Building a superpotential for a sum of two powers in two dimensions, one function at a time

In the continuum in two dimensions, H = −∇² + V(r) (ħ = 1, mass ½), with V(r) = √r − 4/√r. Bound the lowest level E with m = 0 and with |m| = 2 by factorizing H. Errors are relative to the kinetic energy.

Bounds are rounded outwards (lower ones down, upper ones up). Errors come from the printed numbers, unless stated otherwise.

For m = 0 and any φ(r), let A = d/dr − 1/(2r) + φ. On reduced radial functions H = A†A + L, where L = V + φ′ + φ/r − φ², so E ≥ inf L (Barta), as A†A ≥ 0. If the solution of Au = 0 has a finite norm and energy, it gives the upper bound ⟨L⟩. Maximizing inf L is a convex problem. Of 29 candidate terms, each step adds the one that does best and can be rounded and proved in interval arithmetic, with near ties going to the shorter formula. A few of the others, picked by rank, are compared with it, using unrounded and uncertified optima. The tables give each step's bounds, L at a few radii, and the time to round and prove the lower bound. Errors are measured from the middle of the node count's interval.

1. Alone, a constant leaves an error of 54%. Using 1/(2 + r) instead would make it 1.6 times as large, and using e^(−0.5r) instead would make it 1.7 times as large. With φ = 1.3, L = 1.3/r − 4/√r − 1.69 + √r ≥ −4.15, tightest at r ≈ 0.36. Here u = √r exp(−1.3r).
2. Adding 1/(0.5 + r) removes 91% of the error. That gain would be 93% as large with e^(−2r), 74% with r e^(−0.25r²) and under 1% with 1/√r. With φ = 1.9 − 0.676/(0.5 + r), L = 1.9/r − 4/√r − 3.61 + √r − 0.676/(r(0.5 + r)) + 2.5688/(0.5 + r) + 0.219024/(0.5 + r)² ≥ −3.358, tightest at r ≈ 0.13 and 0.84. Here u = √r (0.5 + r)^(0.676) exp(−1.9r).
3. Adding r/(1 + r²) removes 44% of the error. That gain would be 98% as large with r^(1/4), 57% with r/√(0.25 + r²) and 2.0% with 1/√r. With φ = 2.15 − 0.815/(0.5 + r) − 0.288r/(1 + r²), L = 2.15/r − 4/√r − 4.6225 + √r − 0.815/(r(0.5 + r)) + 3.5045/(0.5 + r) − 0.576/(1 + r²) + 1.2384r/(1 + r²) + 0.150775/(0.5 + r)² − 0.46944r/((0.5 + r)(1 + r²)) + 0.493056r²/(1 + r²)² ≥ −3.323, tightest at r ≈ 0.13, 0.57 and 1.6.

A validated node count gives −3.27775 < E < −3.27774, with a kinetic energy near 1.63.
step | lower | error | upper | error | L(0.05) | L(0.28) | L(0.63) | L(1.2) | L(2) | time
1 | −4.15 | 54% | −3.201 | 4.7% | 6.65 | −4.08 | −3.87 | −3.16 | −2.45 | 6 ms
2 | −3.358 | 4.9% | −3.2760 | 0.11% | −2.462 | −3.296 | −3.345 | −3.327 | −3.147 | 20 ms
3 | −3.323 | 2.8% | −3.2766 | 0.070% | −2.608 | −3.301 | −3.322 | −3.316 | −3.315 | 50 ms

Refitting without one term multiplies the final unrounded error by 8.1 (a constant), 5.6 (1/(0.5 + r)) and 1.8 (r/(1 + r²)). At step 3 the dual optimum (uncertified), the lowest-energy distribution that these terms can't rule out, puts probabilities 0.1764, 0.5971 and 0.2265 at r ≈ 0.127, 0.590 and 1.57. Its ⟨r⟩ ≈ 0.730 and ⟨V⟩ ≈ −5.01 compare with the true 0.716 and −4.91.

For |m| = 2, L = V + φ′ + 5φ/r − φ².

1. Alone, r^(1/4) leaves an error of 5.0%. Using a constant instead would make it 3.0 times as large, and using 1/(10 + r) instead would make it 4.5 times as large. With φ = 0.8r^(1/4), L = 4.2/r^(3/4) − 4/√r + 0.36√r ≥ 0.15, tightest at r ≈ 2.6. Here u = r^(5/2) exp(−0.64r^(5/4)).
2. Adding r e^(−0.1r) removes 93% of the error. That gain would be 99.7% as large with r/√(25 + r²). With φ = 0.58r^(1/4) + 0.1298r e^(−0.1r), L = 3.045/r^(3/4) − 4/√r + 0.6636√r + 0.7788e^(−0.1r) − 0.01298r e^(−0.1r) − 0.150568r^(5/4) e^(−0.1r) − 0.01684804r²e^(−0.2r) ≥ 0.1986, tightest at r ≈ 2.0 and 4.2. Here u = r^(5/2) exp(−0.464r^(5/4) + 12.98e^(−0.1r) + 1.298r e^(−0.1r)).
3. Adding r/√(1 + r²) removes 65% of the error. That gain would be 96% as large with r e^(−r²). With φ = 0.41r^(1/4) + 0.154r e^(−0.1r) + 0.1756r/√(1 + r²), φ′ = 0.1025/r^(3/4) + 0.0154(10 − r)e^(−0.1r) + 0.1756/(1 + r²)^(3/2) and L ≥ 0.2009, tightest at r ≈ 1.8 and 3.4.

A validated node count gives 0.2021478 < E < 0.2021479, with a kinetic energy near 1.04.
step | lower | error | upper | error | L(0.9) | L(1.8) | L(2.7) | L(3.9) | L(6) | time
1 | 0.15 | 5.0% | 0.2048 | 0.26% | 0.671 | 0.204 | 0.151 | 0.199 | 0.344 | 8 ms
2 | 0.1986 | 0.34% | 0.202191 | 0.0041% | 0.2776 | 0.1990 | 0.2001 | 0.1991 | 0.2128 | 30 ms
3 | 0.2009 | 0.12% | 0.202167 | 0.0018% | 0.2043 | 0.2010 | 0.2013 | 0.2015 | 0.2318 | 50 ms

At step 3 the dual optimum (uncertified), the lowest-energy distribution that these terms can't rule out, puts probabilities 0.005, 0.387 and 0.608 at r ≈ 0.592, 1.74 and 3.54. Its ⟨r⟩ ≈ 2.83 and ⟨V⟩ ≈ −0.834 compare with the true 2.84 and −0.836.

These factorizations alone put the excitation energy between 3.477 and 3.526.